Ground-state bootstrap of a ring of quartic oscillators

On the whole of ℝ⁴, with ħ = 1, H = ½(p_x² + p_y² + p_z² + p_w²) + V and
  V = (x² + y² + z² + w²) + 0.1(x⁴ + y⁴ + z⁴ + w⁴) + 0.5[(x² − w²)² + (x² − y²)² + (y² − z²)² + (z² − w²)²].
Bound the ground energy E₀ on both sides.

Bounds, including derived ones, are rounded outwards (lower ones down, upper ones up). Widths, growth factors and percentages come from the printed numbers, and keep two significant digits.

Expanded, V = 1.1x⁴ − x²y² − x²w² + 1.1y⁴ − y²z² + 1.1z⁴ − z²w² + 1.1w⁴ + x² + y² + z² + w². The ground state is invariant under w → −w, z → −z, y → −y, x → −x, (y, w) → (w, y), (x, z) → (z, x) and (x, y, z, w) → (y, x, w, z). The partial derivatives of V are
  V_x = 4.4x³ − 2xy² − 2xw² + 2x
  V_y = −2x²y + 4.4y³ − 2yz² + 2y
  V_z = −2y²z + 4.4z³ − 2zw² + 2z
  V_w = −2x²w − 2z²w + 4.4w³ + 2w
Stationarity, ⟨[H, O]⟩ = 0, gives
  O = xp_x: ⟨p_x²⟩ = 4.4⟨x⁴⟩ − 2⟨x²y²⟩ − 2⟨x²w²⟩ + 2⟨x²⟩
So E₀ = ⟨ε⟩, with ε = 3.3x⁴ − 3x²y² − 3x²w² + 3.3y⁴ − 3y²z² + 3.3z⁴ − 3z²w² + 3.3w⁴ + 2x² + 2y² + 2z² + 2w².

Every state has ⟨O†O⟩ ≥ 0, and the ground state also has ⟨O†[H, O]⟩ ≥ 0, as O cannot lower its energy. For O = ∂_x + W, with a polynomial W, these are ⟨P⟩ ≥ 0 and ⟨N⟩ ≥ 0, where
  P = xV_x + W² − W_x, N = ½V_xx − 2WV_x + 0.5|∇W|², and likewise in the other variables.

From below:
  O = ∂_x + 1.5x: P₁ = 4.4x⁴ − 2x²y² − 2x²w² + 4.25x² − 1.5
  O = ∂_y + 1.5y: P₂ = −2x²y² + 4.4y⁴ − 2y²z² + 4.25y² − 1.5
  O = ∂_z + 1.5z: P₃ = −2y²z² + 4.4z⁴ − 2z²w² + 4.25z² − 1.5
  O = ∂_w + 1.5w: P₄ = −2x²w² − 2z²w² + 4.4w⁴ + 4.25w² − 1.5
  ε − 0.5P₁ − 0.5P₂ − 0.5P₃ − 0.5P₄ = 1.1x⁴ − x²y² − x²w² + 1.1y⁴ − y²z² + 1.1z⁴ − z²w² + 1.1w⁴ − 0.125x² − 0.125y² − 0.125z² − 0.125w² + 3
This equals 2.82 + vᵀGv, where the positive pivots of G's Gaussian elimination show that it is a sum of squares:
  v = (w², z², y², x², 1), G = [1.1, −0.5, 0, −0.5, −0.0625; −0.5, 1.1, −0.5, 0, −0.0625; 0, −0.5, 1.1, −0.5, −0.0625; −0.5, 0, −0.5, 1.1, −0.0625; −0.0625, −0.0625, −0.0625, −0.0625, 0.18], pivots ≈ 1.1, 0.87, 0.81, 0.33, 0.024
Hence E₀ ≥ 2.82.

From above:
  O = ∂_x + 2.8x: N₅ = −24.64x⁴ + 11.2x²y² + 11.2x²w² − 4.6x² − y² − w² + 4.92
  O = ∂_y + 2.8y: N₆ = 11.2x²y² − 24.64y⁴ + 11.2y²z² − x² − 4.6y² − z² + 4.92
  O = ∂_z + 2.8z: N₇ = 11.2y²z² − 24.64z⁴ + 11.2z²w² − y² − 4.6z² − w² + 4.92
  O = ∂_w + 2.8w: N₈ = 11.2x²w² + 11.2z²w² − 24.64w⁴ − x² − z² − 4.6w² + 4.92
  −ε − 0.26N₅ − 0.26N₆ − 0.26N₇ − 0.26N₈ = 3.1064x⁴ − 2.824x²y² − 2.824x²w² + 3.1064y⁴ − 2.824y²z² + 3.1064z⁴ − 2.824z²w² + 3.1064w⁴ − 0.284x² − 0.284y² − 0.284z² − 0.284w² − 5.1168
This equals −5.5 + vᵀGv:
  v = (w², z², y², x², 1), G = [3.1064, −1.412, 0, −1.412, −0.142; −1.412, 3.1064, −1.412, 0, −0.142; 0, −1.412, 3.1064, −1.412, −0.142; −1.412, 0, −1.412, 3.1064, −0.142; −0.142, −0.142, −0.142, −0.142, 0.3832], pivots ≈ 3.1, 2.5, 2.3, 0.92, 0.098
Hence E₀ ≤ 5.5.

Give weight 1 to x, y, z and w and weight 2 to each momentum. Both conditions, for all O up to a total weight, and stationarity, for products of two such O, form a semidefinite program in the moments. Its least and greatest ⟨H⟩ bound E₀, and its duals are checked exactly. The width between the bounds is relative to the zero-point energy, E₀ − min V ≈ 3.53.

constraints | free moments | lower | upper | width | seconds
⟨V⟩ with position moments only | 4 | 0 | none | — | 0.04
weight 2, without ⟨O†[H, O]⟩ ≥ 0 | 4 | 2.87 | none | — | 0.1
weight 2 (19 operators) | 4 | 2.87 | 5.39 | 0.71 | 0.1
weight 3 (55 operators) | 10 | 3.5244 | 3.597 | 0.021 | 0.5
weight 4 (140 operators) | 22 | 3.530163 | 3.5314 | 3.5×10⁻⁴ | 1
weight 5 (316 operators) | 43 | 3.5302498 | 3.5302556 | 1.6×10⁻⁶ | 4
weight 6 (660 operators) | 80 | 3.53025103 | 3.53025107 | 1.1×10⁻⁸ | 11

Trial states give E₀ ≤ 3.5361 (Hartree product) and E₀ ≤ 3.53025110 (15 oscillator states a variable). The bootstrap's upper bound passes the first at weight 4.

With constraints left out at weight 4, each bound's distance from the opposite end of the best interval, [3.53025103, 3.53025107], grows by the factor in brackets:

restriction | lower | upper
momenta appear in no product | 3.514 (×180) | 5.39 (×1600)
no O above weight 2 mixes variables | 3.481 (×560) | 3.67 (×120)
no O above weight 2 mixes three variables | 3.530159 (×1.0) | 3.5316 (×1.2)
⟨O†O⟩ only without momenta | 2.94 (×6700) | 3.68 (×130)
⟨O†[H, O]⟩ ≥ 0 only to weight 3, stationarity kept | 3.5244 (×66) | 3.597 (×58)

The same constraints bound other means. The further columns are uncertified.

mean of | certified at weight 4 | a loose optimum at weight 2, without ⟨O†[H, O]⟩ ≥ 0 | Hartree product state
x² | [0.25168, 0.25221] | 0.3420 | 0.25
x²y² | [0.06637, 0.06676] | 0.12 | 0.063
y²w² | [0.06354, 0.06405] | 0.12 | 0.063
x⁴ | [0.17515, 0.17544] | 0.1170 | 0.17
p_x² | [1.00859, 1.00927] | 0.73 | 1.01

The loose optimum has ⟨x⁴⟩/⟨x²⟩² = 1.00, as if |x| took a single value, while the true ratio is in [2.753, 2.770]. O = x − 0.08x³ + 0.05xy² + 0.05xw² has zero mean, ⟨O[H, O]⟩ ≤ 0.4695 and ⟨O²⟩ ≥ 0.2376, so E₁ − E₀ ≤ 1.977 (diagonalization gives 1.970). A Gaussian with variances 0.24, 0.24, 0.24 and 0.24 gives E₀ ≤ 3.5733, above the best upper bound by 1.2% of the zero-point energy.